Casimir bounds for Mn₈ as a doubly bridged double cubane

Sites 1, 2, 7, 8 are Mn⁴⁺ (s = 3/2); sites 3, 4, 5, 6 are Mn³⁺ (s = 2). H = Σ J Sᵢ·Sⱼ over 14 bonds (model values, cm⁻¹):
J = 60 on 1–3, 1–4, 2–3, 2–4, 5–7, 5–8, 6–7, 6–8
J = 10 on 1–2, 3–4, 5–6, 7–8
J = 6 on 3–6, 4–5
Bound E₀, the lowest of its 160,000 energies, by splitting H into solvable pieces.

Bounds are rounded outwards (lower ones down, upper ones up). Gaps, the slack and its shares come from the printed numbers.

If H is a sum of pieces, E₀ is at least the sum of their lowest eigenvalues. S(A) sums the spins on the sites A, so S(A)² = Σ s(s+1) + 2Σ Sᵢ·Sⱼ. Two such spins of sizes a and b, coupled to c (written a ⊗ b → c), have S(A)·S(B) = [c(c+1) − a(a+1) − b(b+1)]/2. Images are under the 16 symmetries generated by (7 8), (3 4)(5 6), (1 2) and (1 7)(2 8)(3 5)(4 6).

Minimizing each bond, E₀ ≥ −2×10×(3/2)×(3/2 + 1) − 8×60×(3/2)×(2 + 1) − 2×10×2×(2 + 1) − 2×6×2×(2 + 1) = −2427. That would need S₃·S(1,2,4,6) = −2×4.5 − 2×6 = −21, below its minimum −16.

A star is a site with some of its neighbours. A linear program shares the couplings among stars:
  3 S₃·S(1,2,4,6) ≥ −3×2×(7 + 1) = −48; likewise S₄·S(1,2,3,5), S₅·S(4,6,7,8) and S₆·S(3,5,7,8)
  5 S₁·S(2,3,4) ≥ −5×(3/2)×(11/2 + 1) = −48.75; likewise S₂·S(1,3,4), S₇·S(5,6,8) and S₈·S(5,6,7)
  2 S₃·S(1,2,4) ≥ −2×2×(5 + 1) = −24; likewise S₄·S(1,2,3), S₅·S(6,7,8) and S₆·S(5,7,8)
  50 S₁·S(3,4) ≥ −50×(3/2)×(4 + 1) = −375; likewise S₂·S(3,4), S₇·S(5,6) and S₈·S(5,6)
Pairs in several pieces get their full J: 2×5 = 10 on 1–2; 50 + 5 + 3 + 2 = 60 on 1–3; 2×3 + 2×2 = 10 on 3–4; 2×3 = 6 on 3–6 (and pairs equivalent by symmetry). So E₀ ≥ −4×48 − 4×48.75 − 4×24 − 4×375 = −1983. No weights do better: ⟨Sᵢ·Sⱼ⟩ = −2.25 on 1–2, 7–8; −3.75 on 1–3, 1–4, 2–3, 2–4, 5–7, 5–8, 6–7, 6–8; −4.5 on 3–4, 5–6; −4 on 3–6, 4–5 obeys all such inequalities at this energy. But it makes S(1,2,3,4)² = 19.5 + 2×(−2.25 − 4×3.75 − 4.5) = −24, below its minimum 0.

Adding triangles and tetrahedra:
  5 S(1,2,3,4)² ≥ 0; likewise S(5,6,7,8)²
  3 S₃·S(1,2,6) ≥ −3×2×(5 + 1) = −36; likewise S₄·S(1,2,5), S₅·S(4,7,8) and S₆·S(3,7,8)
  47 S₁·S(3,4) ≥ −47×(3/2)×(4 + 1) = −352.5; likewise S₂·S(3,4), S₇·S(5,6) and S₈·S(5,6)
Pairs in several pieces get their full J: 47 + 10 + 3 = 60 on 1–3; 2×3 = 6 on 3–6 (and pairs equivalent by symmetry). Subtract the squares' s(s+1) terms, 20×3.75 + 20×6 = 195. So E₀ ≥ −4×36 − 4×352.5 − 195 = −1749. Bicliques such as S(1,2)·S(3,4) gain nothing.

S(A)², S(B)² and S(A)·S(B) commute, so mixed pieces are solvable too, bonded or not:
  57 S(1,2)·S(3,4) + 5 S(1,2)² + 5 S(3,4)² is least at 3 ⊗ 4 → 1: 57×(−15) + 5×12 + 5×20 = −695 [2 images]
  3 S₃·S(1,2,6) ≥ −3×2×(5 + 1) = −36; likewise S₄·S(1,2,5), S₅·S(4,7,8) and S₆·S(3,7,8)
Pairs in several pieces get their full J: 57 + 3 = 60 on 1–3; 2×3 = 6 on 3–6 (and pairs equivalent by symmetry). Subtract the squares' s(s+1) terms, 20×3.75 + 20×6 = 195. So E₀ ≥ −2×695 − 4×36 − 195 = −1729.

Any state's mean energy bounds E₀ from above. A collinear state with 3, 4, 7, 8 down frustrates 1–2, 3–4, 5–6, 7–8 and gives −8×180 − 2×24 + 2×22.5 + 2×40 = −1363. In a coupled state Sᵢ acts as gᵢS(A) (projection theorem), with g = 1 at first. Joining A to B adds the energy K times the product S(A)·S(B), where K = Σ J gᵢgⱼ over the bonds between them:
  Align S(1,2) to 3: g = 1/2, inner bonds 10×2.25 = 22.5.
  Align S(3,4) to 4: g = 1/2, inner bonds 10×4 = 40.
  Align S(5,6) to 4: g = 1/2, inner bonds 10×4 = 40.
  Align S(7,8) to 3: g = 1/2, inner bonds 10×2.25 = 22.5.
  S(5,6) with S(7,8), 4 ⊗ 3 → 1: product (2 − 20 − 12)/2 = −15, K = 4×60×(1/2)×(1/2) = 60, energy −900; g scales by (20 − 15)/2 = 5/2 and −3/2.
  S(1,2) with S(5,6,7,8), 3 ⊗ 1 → 4: product (20 − 12 − 2)/2 = 3, K = 0, energy 0; g scales by (12 + 3)/20 = 3/4 and 1/4.
  S(1,2,5,6,7,8) with S(3,4), 4 ⊗ 4 → 0: product (0 − 20 − 20)/2 = −20, K = 4×60×(3/8)×(1/2) + 2×6×(5/16)×(1/2) = 46.875, energy −937.5.
So E₀ ≤ 2×22.5 + 2×40 − 900 − 937.5 = −1712.5, with S = 0.

method | certified E₀ | relative gap to −1714.05
14 bonds | ≥ −2427.0 | 42%
+ 60 stars | ≥ −1983.0 | 16%
+ 10 triangles and tetrahedra | ≥ −1749.0 | 2.0%
+ 7 bicliques | ≥ −1749.0 | 2.0%
6 pieces as above | ≥ −1729.0 | 0.87%
SDP, ⟨O†O⟩ ≥ 0 for O linear in the spins (7 moments, <0.1 s) | ≥ −2153.9 | 26%
SDP, O quadratic (67 moments, <0.1 s) | ≥ −1714.38 | 0.019%
collinear | ≤ −1363.0 | 20%
coupled | ≤ −1712.5 | 0.090%
matrix-product state (17 multiplets kept, S = 0, 0.6 s) | ≤ −1714.05 | 0

Uncertified ⟨Sᵢ·Sⱼ⟩, averaged over images, in the matrix-product state (coupled state in brackets): 2.25 (2.25) on 1–2, −3.75 (−3.75) on 1–3, 4.00 (4.00) on 3–4, −3.38 (−3.13) on 3–6. The last split's slack, −1714.05 + 1729 = 14.95, divides among its pieces by how far their means in that state (from unrounded correlations) exceed their minima:
piece | mean | minimum | share with images
3 S₃·S(1,2,6) | −32.61 | −36 | 91%
57 S(1,2)·S(3,4) + 5 S(1,2)² + 5 S(3,4)² | −694.30 | −695 | 9%